Partition function of an Ising spin glass on a Möbius ladder of 9 rungs

Spins σ = ±1 on sites a to r have H = −ΣJσσ′ over 27 bonds.
J = 1: ar, bc, bk, cd, cl, de, dm, ef, en, fg, fo, gh, gp, hi, hq, ij, ir, kl, lm, mn, no, op, qr
J = −1: ab, aj, jk, pq
Bound ln Z at kT = 1.

Bounds are rounded outwards (lower ones down, upper ones up), and the gaps between them come from the printed numbers.

As a trial state, keep only the tree ab, bc, cl, dm, en, fg, fo, hi, ij, ir, kl, lm, mn, no, op, pq, qr. Correlations multiply along it, with t = tanh(1) = 0.7616, so the other bonds' J⟨σσ⟩ are: aj via bclmnopqri, −t¹¹; ar via bclmnopq, t⁹; bk via cl, t³; cd via lm, t³; de via mn, t³; ef via no, t³; gh via fopqri, −t⁷; gp via fo, t³; hq via ir, t³; jk via irqponml, t⁹. Gibbs–Bogoliubov adds (6t³ − t⁷ + 2t⁹ − t¹¹)/T to 18 ln 2 + 17 ln cosh(1), so ln Z ≥ 22.475. Retuning the tree's correlations gives 24.342, with cl moving most, to 0.996.

If a random tree contains each bond with probability ρ, then H is the mean of tree models with couplings J/ρ, and convexity bounds ln Z from above. With the two trees
ab, aj, ar, bc, cd, de, dm, fo, gh, gp, ij, jk, lm, mn, no, op, qr
aj, bk, cd, cl, dm, ef, en, fg, gp, hi, hq, ij, ir, jk, kl, no, pq
equally likely, ln Z ≤ 18 ln 2 + 10 ln cosh(2) + 7 ln cosh(1) ≤ 28.764. Over all 632,043 spanning trees, ρ is the effective resistance: 265/459 on aj, bk, cl, dm, en, fo, gp, hq, ir; 301/459 on ab, ar, bc, cd, de, ef, fg, gh, hi, ij, jk, kl, lm, mn, no, op, pq, qr. That gives 28.400.

Any n sites can hold Σρ ≤ n − 1, and within that limit the best ρ evens out |J|/ρ. The densest part is the whole graph, with Σ|J| = 27 for 17 tree bonds. So ln Z ≤ 18 ln 2 + 17 ln cosh(27/17) ≤ 28.389, whatever the signs.

Splitting Z by the relative signs of some spins merges them into one, which feels the sum of their fields. Each line bounds one branch's ln Z with its own best ρ, after any constant ΣJσσ′/T among the merged spins.
a = i: field −b + h + 2r; 17 ln 2 + ln cosh(2) + 14 ln cosh(11/7) + ln cosh(1) ≤ 26.4298
a = −i: field −b − h − 2j; 17 ln 2 + ln cosh(2) + 14 ln cosh(11/7) + ln cosh(1) ≤ 26.4298
a = i = k: field h − j + l + 2r; 16 ln 2 + ln cosh(2) + 12 ln cosh(19/12) + 2 ln cosh(1) ≤ 24.4606
a = i = −k: field −2b + h + j − l + 2r; 16 ln 2 + 2 ln cosh(2) + 12 ln cosh(5/3) + ln cosh(1) ≤ 26.2771
a = −i = k: field −h − 3j + l; 16 ln 2 + ln cosh(3) + 12 ln cosh(3/2) + 2 ln cosh(1) ≤ 24.5326
a = −i = −k: field −2b − h − j − l; 16 ln 2 + ln cosh(2) + 12 ln cosh(19/12) + 2 ln cosh(1) ≤ 24.4606
a = i = k = c: field b + d + h − j + 2l + 2r; 15 ln 2 + 2 ln cosh(2) + 10 ln cosh(17/10) + 2 ln cosh(1) ≤ 24.3116
a = i = k = −c: field −b − d + h − j + 2r; 15 ln 2 + ln cosh(2) + 10 ln cosh(8/5) + 3 ln cosh(1) ≤ 22.4917
a = i = −k = c: field −b + d + h + j + 2r; 15 ln 2 + ln cosh(2) + 10 ln cosh(8/5) + 3 ln cosh(1) ≤ 22.4917
a = i = −k = −c: field −3b − d + h + j − 2l + 2r; 15 ln 2 + ln cosh(3) + 2 ln cosh(2) + 10 ln cosh(17/10) + ln cosh(1) ≤ 26.1872
a = −i = k = c: field b + d − h − 3j + 2l; 15 ln 2 + ln cosh(3) + ln cosh(2) + 10 ln cosh(8/5) + 2 ln cosh(1) ≤ 24.3672
a = −i = k = −c: field −b − d − h − 3j; 15 ln 2 + ln cosh(3) + 10 ln cosh(3/2) + 3 ln cosh(1) ≤ 22.5623
a = −i = −k = c: field −b + d − h − j; 15 ln 2 + 10 ln cosh(3/2) + 4 ln cosh(1) ≤ 20.6868
a = −i = −k = −c: field −3b − d − h − j − 2l; 15 ln 2 + ln cosh(3) + ln cosh(2) + 10 ln cosh(8/5) + 2 ln cosh(1) ≤ 24.3672
The table sums Z over these branches and those of further splits, giving each its own retuned tree for the lower bound. The spins are picked greedily for the upper bound, in an untimed search. Gaps are relative to ln Z − 18 ln 2, which by enumeration is 12.264.
spins merged | ln Z ≥ | ln Z ≤ | gap | time
ai | 24.387 | 27.123 | 22% | 0.2 s
aik | 24.538 | 26.683 | 17% | 0.3 s
aikc | 24.585 | 26.631 | 17% | 0.5 s
aikcm | 24.621 | 26.570 | 16% | 1 s
aikcme | 24.640 | 26.511 | 15% | 2 s
aikcmeg | 24.704 | 25.712 | 8.2% | 3 s
aikcmegq | 24.738 | 24.805 | 0.55% | 3 s

Of nine rings of 4 bonds, abkj, ajir and ghqp are frustrated. Enumeration gives the levels −23 (×2), −21 (×14), −19 (×54), −17 (×196), … and ln Z = 24.741. Bethe's choice ρ = 1 gives 24.189, which the bounds already show to be too low. At other temperatures, without branching, ln Z is bounded as follows.
T | tree ≥ | exact | reweighted ≤
4 | 13.02 | 13.32 | 13.79
2 | 15.03 | 15.86 | 17.36
1/2 | 46.78 | 46.82 | 54.73
1/4 | 92.69 | 92.70 | 108.70